Effective mass along ∇x from the ground state's density, in a hexagonal lattice with plane group p3

In the infinite continuum, H = −∇² + (∇²√ρ)/√ρ has ground state √ρ, where

ρ = 1 + 0.06 C₁ + 0.1 C₂ + 0.1 C₃
C₁ = cos x + cos y + cos(x − y)
C₂ = sin x − sin y − sin(x − y)
C₃ = sin(3x − y) − sin(2x − 3y) − sin(x + 2y)

The coordinates are the phases of the reciprocal basis vectors, in which ∇² = ∂x² + ∂x∂y + ∂y². For small k along ∇x the lowest band is φ|k|². Bound φ = m/m*, which is also a mean-field condensate's superfluid fraction at this density.

Bounds are rounded outwards (lower ones down, upper ones up). Percentages come from the printed numbers.

For periodic u, the state √ρ exp(iκ(x + u)) has energy κ²J, where J = ⟨ρ|∇(x + u)|²⟩ is a mean over the cell. The best u is exact to order κ², so φ = min J. Subdividing the cell proves 0.39 ≤ ρ ≤ 1.43, so φ ≥ 0.39. By Cauchy–Schwarz, any conserved current also gives a lower bound. A uniform one gives φ ≥ 1/⟨1/ρ⟩ ≥ 0.95. At fixed x, ρ averages to 1 + 0.06 cos x + 0.1 sin x, so the best u(x) gives the harmonic mean of that, φ ≤ 0.994.

Any u has a residual r = ∇·ρ∇(x + u), and correcting it would lower J by exactly ⟨r (−∇·ρ∇)⁻¹ r⟩. Replacing ρ there by its extremes puts the minimum between J − R/0.39 and J − R/1.43, where R = ⟨r (−∇²)⁻¹ r⟩. These 45 waves are needed, with −∇²f = tf:

wave | t | mean square
f₁ = cos x | 1 | 1/2
f₂ = sin x | 1 | 1/2
f₃ = cos(x − y) | 1 | 1/2
f₄ = sin(x − y) | 1 | 1/2
f₅ = cos y | 1 | 1/2
f₆ = sin y | 1 | 1/2
f₇ = cos(3x − y) | 7 | 1/2
f₈ = cos(2x − 3y) | 7 | 1/2
f₉ = cos(x + 2y) | 7 | 1/2
f₁₀ = cos(2x − y) | 3 | 1/2
f₁₁ = sin(2x − y) | 3 | 1/2
f₁₂ = cos(x + y) | 3 | 1/2
f₁₃ = sin(x + y) | 3 | 1/2
f₁₄ = cos 2x | 4 | 1/2
f₁₅ = sin 2x | 4 | 1/2
f₁₆ = cos 2y | 4 | 1/2
f₁₇ = sin 2y | 4 | 1/2
f₁₈ = sin(3x − y) | 7 | 1/2
f₁₉ = cos(3x − 2y) | 7 | 1/2
f₂₀ = sin(3x − 2y) | 7 | 1/2
f₂₁ = cos(2x + y) | 7 | 1/2
f₂₂ = sin(2x + y) | 7 | 1/2
f₂₃ = sin(2x − 3y) | 7 | 1/2
f₂₄ = sin(x + 2y) | 7 | 1/2
f₂₅ = cos(x − 3y) | 7 | 1/2
f₂₆ = sin(x − 3y) | 7 | 1/2
f₂₇ = cos 3x | 9 | 1/2
f₂₈ = sin 3x | 9 | 1/2
f₂₉ = cos(3x − 3y) | 9 | 1/2
f₃₀ = sin(3x − 3y) | 9 | 1/2
f₃₁ = cos 3y | 9 | 1/2
f₃₂ = sin 3y | 9 | 1/2
f₃₃ = cos(4x − 2y) | 12 | 1/2
f₃₄ = sin(4x − 2y) | 12 | 1/2
f₃₅ = cos(2x + 2y) | 12 | 1/2
f₃₆ = sin(2x + 2y) | 12 | 1/2
f₃₇ = cos(4x − y) | 13 | 1/2
f₃₈ = sin(4x − y) | 13 | 1/2
f₃₉ = cos(x + 3y) | 13 | 1/2
f₄₀ = sin(x + 3y) | 13 | 1/2
f₄₁ = sin(5x − 4y) | 21 | 1/2
f₄₂ = sin(4x + y) | 21 | 1/2
f₄₃ = sin(x − 5y) | 21 | 1/2
f₄₄ = sin(6x − 2y) | 28 | 1/2
f₄₅ = sin(2x + 4y) | 28 | 1/2

∇x·∇C₁ = −f₂ − 0.5 f₄ − 0.5 f₆, ∇x·∇C₂ = f₁ − 0.5 f₃ − 0.5 f₅ and ∇x·∇C₃ = 2.5 f₇ − 0.5 f₈ − 2 f₉. So u = 0 has r = 0.1 f₁ − 0.06 f₂ − 0.05 f₃ − 0.03 f₄ − 0.05 f₅ − 0.03 f₆ + 0.25 f₇ − 0.05 f₈ − 0.2 f₉ and R = 0.1²×(1/2)/1 + 0.06²×(1/2)/1 + 0.05²×(1/2)/1 + 0.03²×(1/2)/1 + 0.05²×(1/2)/1 + 0.03²×(1/2)/1 + 0.25²×(1/2)/7 + 0.05²×(1/2)/7 + 0.2²×(1/2)/7 ≈ 0.01770, giving 0.954 ≤ φ ≤ 0.988. Next vary u in f₁, f₂, f₇ and f₉.

−∇·(C₁∇f₁) = (1/4) f₃ + (1/4) f₅ + (3/4) f₁₀ + (3/4) f₁₂ + f₁₄
−∇·(C₂∇f₁) = (1/4) f₄ + (1/4) f₆ − (3/4) f₁₁ − (3/4) f₁₃ + f₁₅
−∇·(C₃∇f₁) = −(3/4) f₁₁ + (1/2) f₁₇ − (1/4) f₂₆ − (3/4) f₃₀ − (3/2) f₃₆ + (7/4) f₃₈
−∇·(C₁∇f₂) = (1/4) f₄ + (1/4) f₆ + (3/4) f₁₁ + (3/4) f₁₃ + f₁₅
−∇·(C₂∇f₂) = −(1/4) f₃ − (1/4) f₅ + (3/4) f₁₀ + (3/4) f₁₂ − f₁₄
−∇·(C₃∇f₂) = −(3/4) f₁₀ + (1/2) f₁₆ − (1/4) f₂₅ + (3/4) f₂₉ + (3/2) f₃₅ − (7/4) f₃₇
−∇·(C₁∇f₇) = (9/4) f₁₀ + (5/2) f₁₄ + (13/4) f₁₉ + (15/4) f₂₇ + (9/2) f₃₃ + (19/4) f₃₇
−∇·(C₂∇f₇) = −(9/4) f₁₁ + (5/2) f₁₅ + (13/4) f₂₀ − (15/4) f₂₈ − (9/2) f₃₄ + (19/4) f₃₈
−∇·(C₃∇f₇) = (7/4) f₂₃ + (7/4) f₂₄ − (21/4) f₄₁ − (21/4) f₄₂ + 7 f₄₄
−∇·(C₁∇f₉) = (9/4) f₁₂ + (5/2) f₁₆ + (13/4) f₂₁ + (15/4) f₃₁ + (9/2) f₃₅ + (19/4) f₃₉
−∇·(C₂∇f₉) = (9/4) f₁₃ − (5/2) f₁₇ − (13/4) f₂₂ + (15/4) f₃₂ + (9/2) f₃₆ − (19/4) f₄₀
−∇·(C₃∇f₉) = −(7/4) f₁₈ + (7/4) f₂₃ + (21/4) f₄₂ − (21/4) f₄₃ − 7 f₄₅

With coefficients c₁, c₂, c₇ and c₉, J = 1 − 0.1 c₁ + 0.06 c₂ − 0.25 c₇ + 0.2 c₉ + 0.5 c₁² + 0.5 c₂² + 3.5 c₇² + 3.5 c₉². Near its minimum, u = 0.1 f₁ − 0.06 f₂ + 0.04 f₇ − 0.03 f₉ has J ≈ 0.98595 and
r = −0.053 f₃ − 0.0316 f₄ − 0.053 f₅ − 0.0316 f₆ − 0.03 f₇ − 0.05 f₈ + 0.01 f₉ − 0.0099 f₁₀ + 0.0267 f₁₁ + 0.00405 f₁₂ + 0.01695 f₁₃ − 0.018 f₁₄ − 0.0164 f₁₅ + 0.0075 f₁₆ − 0.0125 f₁₇ − 0.00525 f₁₈ − 0.0078 f₁₉ − 0.013 f₂₀ + 0.00585 f₂₁ − 0.00975 f₂₂ − 0.00175 f₂₃ − 0.007 f₂₄ − 0.0015 f₂₅ + 0.0025 f₂₆ − 0.009 f₂₇ + 0.015 f₂₈ + 0.0045 f₂₉ + 0.0075 f₃₀ + 0.00675 f₃₁ + 0.01125 f₃₂ − 0.0108 f₃₃ + 0.018 f₃₄ + 0.0171 f₃₅ + 0.0285 f₃₆ − 0.0219 f₃₇ − 0.0365 f₃₈ + 0.00855 f₃₉ − 0.01425 f₄₀ + 0.021 f₄₁ + 0.03675 f₄₂ − 0.01575 f₄₃ − 0.028 f₄₄ − 0.021 f₄₅.
Then R ≈ 0.004622 (its largest parts being 30% from f₃, 30% from f₅ and 11% from f₄), so 0.9740 ≤ φ ≤ 0.9828. The best u has the symmetry of ∇x·∇ρ, and all such waves up to a cutoff give:

symmetrized waves in u | J ≤ | φ ≥ | φ ≤ | width/(1 − φ) | time
30 with t ≤ 7 | 0.98145 | 0.98063 | 0.98123 | 3.2% | 1 ms
72 with t ≤ 19 | 0.98116 | 0.98095 | 0.98110 | 0.79% | 2 ms
162 with t ≤ 43 | 0.9810643 | 0.9810608 | 0.9810634 | 0.014% | 3 ms
336 with t ≤ 91 | 0.98106258 | 0.98106254 | 0.98106257 | 0.00016% | 7 ms

So 1.01930297 ≤ m*/m ≤ 1.01930301. Second order in ρ − 1 gives 1 − 0.01770, which is provably too high, by about 6.5% of 1 − φ.

Changing the modulation gives:

ρ | second order | certified φ
1 + 0.03 C₁ + 0.05 C₂ + 0.05 C₃ | 0.9956 | [0.9954, 0.9955]
1 + 0.1 C₂ + 0.1 C₃ | 0.9850 | [0.9844, 0.9845]
1 + 0.06 C₁ + 0.1 C₃ | 0.9898 | [0.9896, 0.9897]
1 + 0.06 C₁ + 0.1 C₂ | 0.9898 | [0.9893, 0.9894]